Relaxation rate of a kinetically constrained three-state chain

In equilibrium the sites of an infinite chain independently hold 0, 1 or 2, with probabilities 1/4, 1/2 and 1/4. Site i is redrawn at rate 1 in the surroundings 1·1, 1·2, 2·1 and at rate 2 in the surroundings 0·1, 2·2 (the dot is site i), and is frozen otherwise. Bound the generator's gap Δ.

All bounds are rounded outwards (lower ones down, upper ones up). The percentage width comes from the printed bounds, as does the percentage after “at least”, which is rounded down.

Minus the generator is H = Σhᵢ, where hᵢ = g(1 − average over site i), and the rate g depends on the context, which is written with a dot for that site. A site with 1 on its right is always mobile, so that string can spread to free any site, and only constants are invariant.

On 2 free sites (in parentheses) between fixed ones, the slowest blocks of H are
0(00,01,02,10,11,12,20,21,22)1: [[6,−4,−2,0,0,0,0,0,0], [−2,10,−2,0,−4,0,0,−2,0], [−2,−4,6,0,0,0,0,0,0], [0,0,0,3,−2,−1,0,0,0], [0,−2,0,−1,6,−1,0,−2,0], [0,0,0,−1,−2,3,0,0,0], [0,0,0,0,0,0,3,−2,−1], [0,−2,0,0,−4,0,−1,8,−1], [0,0,0,0,0,0,−1,−2,3]]/4, characteristic polynomial x(2x − 1)(x − 1)²(x − 2)(x² − 3x + 1)(2x² − 9x + 8), eigenvalues 0, (3 − √5)/2, 1/2, 1 (×2), (9 − √17)/4, …
0(01,10,11,12,20,21,22)2: [[6,0,−4,0,0,−2,0], [0,3,−2,−1,0,0,0], [−2,−1,6,−1,0,−2,0], [0,−1,−2,3,0,0,0], [0,0,0,0,6,−4,−2], [−2,0,−4,0,−2,10,−2], [0,0,0,0,−2,−4,6]]/4, characteristic polynomial x(x − 1)²(x − 2)(2x³ − 12x² + 20x − 7), eigenvalues 0, 0.474, 1 (×2), 2, 2.26, …

Upper bounds. A test function Σₓe^(ikx)uₓ gives Δ ≤ f/S, its Dirichlet form over its variance, per site. Below, [w] is 1 where the string w occurs and 0 elsewhere. For u = [000] at k = 0, f sums probability × rate × |change|² over one direction of each move that contributes: 00(1→0)1 1/64 × 1/2 × 1; 00(2→0)1 1/128 × 1/2 × 1. S is the Fourier sum of the covariances at all distances. The best few distinct bounds from each length of string, with k the best multiple of π/2 or π/3 for each u:
u | mean | covariance at distance 0, 1, … | k | S | f | Δ ≤
[0] | 1/4 | 3/16 | 0 | 3/16 | 21/128 | 7/8
[00] | 1/16 | 15/256, 3/256 | 0 | 21/256 | 3/64 | 4/7
[10] | 1/8 | 7/64, −1/64 | π | 9/64 | 9/128 | 1/2
[000] | 1/64 | 63/4096, 15/4096, 3/4096 | 0 | 99/4096 | 3/256 | 16/33
[100] | 1/32 | 31/1024, −1/1024, −1/1024 | π/2 | 33/1024 | 3/128 | 8/11
Optimizing u on 1, 2, 3, 4, 5 sites (2, 6, 18, 54, 162 parameters, 0.1 s) gives Δ ≤ 7/8, 0.436, 0.258, 0.187, 0.159 at k = 0, π, 0, 0, 0.

Lower bounds. Let εₘ be the least nonzero level of m consecutive terms with the worst fixed boundary. Terms more than 1 apart commute, so their products are ≥ 0, and ‖h‖ ≤ 2. Squaring the block and adding its translates, as Knabe did, then gives Δ ≥ (mεₘ − 2)/(m − 1), which no length below makes positive. More flexibly, a semidefinite program makes Σᵢⱼhᵢhⱼ/(m − |i − j|) − γΣhᵢ/m + Y⊗1 − 1⊗Y ≥ 0 on the block, where Y acts on the excited states of m − 1 terms, within each class of strings that they connect. Over all translates Y cancels and only distant products are missing, so H² ≥ γH and Δ ≥ γ.
m | largest matrix | εₘ ≥ | that boundary | unknowns in Y | γ | seconds
2 | 9 | 0.3819 | 0…1 | 15 | fails (≈ −0.39) | 0.03
3 | 27 | 0.2508 | 0…1 | 200 | 0.0284 | 0.1
4 | 81 | 0.1950 | 0…1 | 2012 | 0.0770 | 3
5 | 243 | 0.1654 | 0…1 | – | not run | 0.2

What mattered at m = 3. Each version of that inequality is limited by a worst block state (uncertified), whose products at distance 0, 1, … add up to about the best γ, in units of its energy. With Y = 0 it has 22, 52, 26% of its energy on successive terms, whereas Y forces equal shares.
version | % of its energy in the leading contexts | products by distance | γ
Y = 0 | 0·1: 79, 2·1: 11, 1·1: 8, 2·2: 1, the rest: 1 | 1.798, −2.312, 0.145 | none
no products beyond distance 1 | 0·1: 66, 1·1: 16, 2·1: 8, 1·2: 6, the rest: 4 | 1.706, −2.005 | none
full | 0·1: 66, 2·1: 13, 1·1: 10, 2·2: 7, the rest: 4 | 1.7296, −1.8477, 0.1466 | 0.0284

So 0.0770 ≤ Δ ≤ 0.159, a width of 52% of the upper bound. The level ε₅ exceeds Δ by at least 4.0%.